Gap of a frustration-free condensate with 4 modes

N bosons with annihilators a, b, c, d have the Hamiltonian H/N, where H = B₁†B₁ + B₂†B₂ + 3B₃†B₃ + B₄†B₄ + 3B₅†B₅ + 2B₆†B₆ and
B₁ = a² − b²
B₂ = a² − d²
B₃ = ab − bc
B₄ = bd − c²
B₅ = bd − cd
B₆ = c² − cd
Bound the least nonzero level Δ as N → ∞.

All bounds are rounded outwards (lower ones down, upper ones up). The percentage width comes from the printed bounds.

H is a sum of positive terms hᵢⱼ, one for each pair of particles. On monomials in the creation operators it acts by differentiation, and is an integer matrix. Two particles: H = [[4,−2,−2], [−2,2,0], [−2,0,2]] on a²,b²,d²; H = [[3,−3], [−3,3]] on ab,bc; H = [[4,−2,−3], [−1,6,−2], [−3,−4,5]] on bd,c²,cd; and H = 0 on any other pair. So a pair term has norm at most 8.619.

Upper bounds. A condensate φ on which every B vanishes has zero energy. Move one boson to an eigenvector of the weighted sum of ∇B∇Bᵀ/|φ|². That state is an eigenstate of H/N up to an error of order 1/√N, so each nonzero eigenvalue x is at least Δ. For example, by amplitudes a:b:c:d,
1:1:1:1 has [[11,−4,−3,−4], [−4,8,−5,1], [−3,−5,12,−4], [−4,1,−4,7]]/4, x(16x³ − 152x² + 450x − 397) = 0, so Δ ≤ 1.6068.

Lower bounds. H² sums products of pair terms that coincide (≥ 0), share one particle (T) or are disjoint (R ≥ 0). If T + tR ≥ κH for n particles and some fixed t, averaging over the n-subsets of N particles gives T + tR(n − 3)/(N − 3) ≥ κH(N − 2)/(n − 2). For large N the left side is at most H², so Δ ≥ κ/(n − 2).

Lower bounds on Δ as n grows. Knabe's version uses only the n-particle gap ε and the pair term's norm, and the other columns are κ/(n − 2):
n | largest matrix | gap ε of H ≥ | Knabe (ε − 8.619)/(n − 2) | t = 0 | t = 1 | t = 100 | seconds
3 | 20 | 0.2335 | none | fails (≈ −5.8) | fails (≈ −5.8) | fails (≈ −5.8) | 0.02
4 | 35 | 1.74 | none | fails (≈ −2.7) | fails (≈ −1.9) | fails (≈ −0.22) | 0.02
5 | 56 | 3.419 | none | fails (≈ −1.4) | fails (≈ −0.39) | 1.558 | 0.03
7 | 120 | 7.737 | none | fails (≈ −0.40) | 0.874 | 1.590 | 0.07
10 | 286 | 13.28 | 0.582 | 0.146 | 1.14 | 1.5977 | 0.4

So 1.5977 ≤ Δ ≤ 1.6068, a width of 0.57% of the upper bound. A worst state (uncertified) at n = 10, t = 100 has mean composition 23:27:22:28%, against 25:25:25:25% for the best condensate above.